Local energies of the spin-(1, ½) XXZ bond-alternating chain with single-ion anisotropy

Each cell n ∈ ℤ has spins aₙ and bₙ of lengths 1 and ½ (ħ = 1), and

H = Σₙ [aˣₙbˣₙ + aʸₙbʸₙ + 0.5 aᶻₙbᶻₙ + 1.5 (bˣₙaˣₙ₊₁ + bʸₙaʸₙ₊₁) + 0.75 bᶻₙaᶻₙ₊₁ − 0.5 (aᶻₙ)²].

Bound the ground-state energy per cell, e, by Barta's inequality with Jastrow functions.

Bounds are rounded outwards (lower ones down, upper ones and ⟨H⟩ up). Gaps come from the printed bounds.

Turning every aₙ by π about z leaves no positive off-diagonal element. The ground state is then nonnegative, so for any ψ > 0, e is an average of the local energy Hψ/ψ per cell over configurations, and at least its minimum. For spins of length s and z component m, put ψ = φ Π √binomial(2s, s + m). A step from m to m ± 1 then contributes s ∓ m in place of a square root. A pattern lists the sites in the order a₁, b₁, a₂, … and repeats. In patterns, +, 0 and − are m = 1, 0 and −1.

For φ = 1 the local energy is 0.125 on +↑, −3.625 on +↓, −1.25 on 0↑, −1.75 on +↑+↓, −2.125 on +↑−↓ and −2.4375 on +↓0↓, and a search of all patterns finds nothing lower than −3.625.

For φ = Πₙ u^((aᶻₙ)²), lowering aᶻₙ and raising bᶻₙ multiplies φ by u^(−2aᶻₙ + 1); lowering bᶻₙ and raising aᶻₙ₊₁, by u^(2aᶻₙ₊₁ + 1) (with the values before the move).

pattern | local energy | at u = 2
+↑ | 0.125 | 0.1250
+↓ | −1.125 − 2.5u⁻¹ | −2.3750
0↑ | −1.25u | −2.5000
+↑+↓ | −0.5 − 1.25u⁻¹ | −1.1250
+↓0↓ | −0.5625 − 1.25u⁻¹ − 0.625u | −2.4375

Each piece of the local energy depends on at most two consecutive spins, so a configuration is a path through overlapping words, and the lowest is a cycle. The table shows a few, including the lowest from a search of them all, the pattern 0↑, so e ≥ −2.5.

For φ = Πₙ u^((aᶻₙ)²) v^(2 aᶻₙbᶻₙ) w^(2 bᶻₙaᶻₙ₊₁), lowering aᶻₙ and raising bᶻₙ multiplies φ by u^(−2aᶻₙ + 1) v^(2aᶻₙ − 1) w^(−2bᶻₙ₋₁ + 2aᶻₙ₊₁); lowering bᶻₙ and raising aᶻₙ₊₁, by u^(2aᶻₙ₊₁ + 1) v^(−2aᶻₙ + 2bᶻₙ₊₁) w^(−2aᶻₙ₊₁ − 1).

pattern | local energy | at u = 8/7, v = 7/8, w = 10/13
+↑ | 0.125 | 0.1250
+↓ | −1.125 − u⁻¹vw³ − 1.5u⁻¹v³w | −2.1499
0↑ | −0.5uv⁻¹w − 0.75uvw⁻¹ | −1.4774
+↑+↓ | −0.5 − 1.25u⁻¹vw | −1.2362
+↑−↓ | −0.625 − 1.5u⁻¹v⁻³w | −2.1321
+↓−↑ | −0.375 − u⁻¹vw⁻³ | −2.0571
0↑0↓ | −1.25uv⁻¹w⁻¹ | −2.1224

With words of four spins, the search finds no cycle below the pattern +↓, so e ≥ −2.1499.

A matrix-product state of bond dimension 32 gives e ≤ −1.9082. Each row below optimizes one factor for every product of z components of its type and of even degree. Distances count places in the order above. The factors printed above were simplified, so a row of the same type can do better. A gap is the distance to −1.9082 as a fraction of that bound's depth below the infinite-temperature energy of −1/3.

products | factors | e ≥ | gap | some lowest patterns | ⟨H⟩ in ψ | time
one site | 1 | −2.418 | 32% | +↓, 0↓, −↑ | −1.414 | 0.01 s
pairs, distance ≤ 1 | 3 | −2.134 | 14% | +↓, −↑, +↑−↓ | −1.814 | 0.01 s
pairs, distance ≤ 2 | 5 | −2.013 | 6.7% | +↓, −↑, +↑−↓ | −1.827 | 0.01 s
pairs, distance ≤ 3 | 7 | −2.003 | 6.0% | +↓, −↑, +↑−↓ | −1.853 | 0.03 s
pairs, distance ≤ 4 | 9 | −1.984 | 4.8% | +↓, −↑, 0↑0↓ | −1.857 | 0.1 s
degree ≤ 4, distance ≤ 2 | 9 | −1.978 | 4.4% | +↓, −↑, +↑−↓ | −1.849 | 0.05 s
degree ≤ 4, distance ≤ 3 | 19 | −1.947 | 2.5% | +↓, −↑, 0↑0↓ | −1.879 | 0.2 s

So local energies and that state give −1.947 ≤ e ≤ −1.9082. The lower bound comes from the optimized factors of the row “degree ≤ 4, distance ≤ 3”, by a separate certificate that is not printed. For comparison, locally translation-invariant density matrices on seven spins give e ≥ −1.9153 (1 s), a gap of 0.0071, which is 5.5 times narrower than the 0.0388 of local energies. Altogether, with those density matrices, −1.9153 ≤ e ≤ −1.9082.